Can HeH₈⁹⁺ as a centred square antiprism hold together at any size?

Nucleus 1 (charge 2) is at (0,0,0); nuclei 2–5 (charge 1) are at height z = 0.6a, 0.7a from the z axis, at azimuths 0°, 90°, 180° and 270°; nuclei 6–9 (charge 1) are at height z = −0.6a, 0.7a from the z axis, at azimuths 45°, 135°, 225° and 315°. They are held fixed. An electron in ℝ³, at distances r₁, …, r₉ from them, has H = −½Δ − 2/r₁ − 1/r₂ − … − 1/r₉ in atomic units. Does its ground energy E(a), plus the nuclear repulsion, ever fall below He⁺'s −2? If the charges are multiplied by t, below which t* does some size fall under the scaled atom's −2t²?

Bounds are rounded outwards (lower ones down, upper ones up), with coefficients of −1/a² rounded up and sizes after "up to" rounded down. The gap comes from the printed bounds.

The point group D₄d makes the sites within {2–9} equivalent. The repulsion is u/a with u = 16/0.922 + 8/0.990 + 8/1.31 + 4/1.4 + 8/1.76, which with exact distances is between 38.9 and 39.0. So HeH₈⁹⁺ can be bound only where B = a(−2 − E) exceeds u.

Large a. For any vector field F, ‖∇ψ + Fψ‖² ≥ 0 shows that E is above the least value of W = potential + ½div F − ½F². Take F radial, of size Z(1 − r²/(0.46a)²), within 0.46a of each nucleus Z, and zero elsewhere. There the other charges Z′, at distances xa, attract by at most Φ/a + Gr/a², with Φ = Σ Z′/x and G = Σ Z′/(x(x − 0.46)). So W ≥ −Z²/2 − Φ/a − Gr/a² + (Z²r²/2 − 2Zr)/(0.46a)². Minimizing over r leaves −Z²/2 − Φ/a − (2 + 0.2116G/Z)²/(0.4232a²). Outside, W is harmonic, and it jumps up on leaving a sphere, so it is no lower. With exact distances and Φ and G rounded up, E is above the least of these:
site 1: Φ = 8/0.922 ≈ 8.68 and G = 8/(0.922×0.462) ≈ 18.79, giving −2 − 8.68/a − 37.6/a²;
site 2: Φ = 2/0.922 + 2/0.990 + 2/1.31 + 1/1.4 + 2/1.76 ≈ 7.56 and G = 2/(0.922×0.462) + 2/(0.990×0.530) + 2/(1.31×0.854) + 1/(1.4×0.94) + 2/(1.76×1.30) ≈ 11.92, giving −0.5 − 7.56/a − 48.4/a².

Small a. E rises with a (Lieb–Simon) from the united atom's −50, so B ≤ u up to a = 38.9/48 ≥ 0.81. Birman–Schwinger floors carry that on. They keep one shell of Sturmians a site, and overstate the attraction by giving all later shells the next one's strength, 1/2:
E(0.81) ≥ −18.2 covers a ≤ 38.9/16.2, so up to 2.4.
From 2.4 on, the large-a formula gives B ≤ 24.4 ≤ 38.9. So no size of this HeH₈⁹⁺ is bound. It takes one step with one shell (10 ms) and one step with 2 shells (10 ms).

Charges times t, at size a/t, have t² times the energy and t³ times the repulsion, so t* = sup B/u. (Below it the cluster beats one atom and bare nuclei, though it may still break up in other ways.) The floors below use 16 shells, or where starred Neumann bracketing with a sphere around each nucleus. Between rows E rises, and a²E lies above its chord, being a minimum of functions linear in a. That gives a ceiling on B throughout the stretch from the row before. The last column, from Gaussians, is uncertified.
a | E ≥ | B ≤ | B ≤, throughout | B ≈
0.25 | −25.61 | 5.91 | 6.41 | 5.90
0.5 | −16.88 | 7.44 | 7.44 | 7.44
0.75 | −12.78 | 8.09 | 8.09 | 8.08
1 | −10.40 | 8.40 | 8.40 | 8.39
1.25 | −8.839 | 8.55 | 8.55 | 8.54
1.5 | −7.752 | 8.63 | 8.63 | 8.62
2 | −6.344 | 8.69 | 8.74 | 8.67
2.5 | −5.485 | 8.72 | 8.76 | 8.68
3 | −4.913 | 8.74 | 8.78 | 8.68
4 | −4.208 | 8.84 | 8.94 | 8.68
5 | −3.799 | 9.00 | 9.05 | 8.68
6 | −3.541 | 9.25 | 9.26 | 8.68
7.5 | −3.306 | 9.80 | 9.81 | 8.68
10 | −3.123 | 11.23 | 11.24 | 8.68
12.5 | −2.915* | 11.44 | 11.63 | 8.68
15 | −2.735* | 11.03 | 11.50 | 8.68
Beyond 15, the large-a formula gives B ≤ 11.19. As a → ∞, He⁺'s 1s orbital takes B to its Φ, at least 8.67. The ceiling 11.63 comes from 10 ≤ a ≤ 12.5. So 8.67/39 ≤ t* ≤ 11.63/38.9, or t* is in [0.222, 0.299], a gap of 35% of the lower end.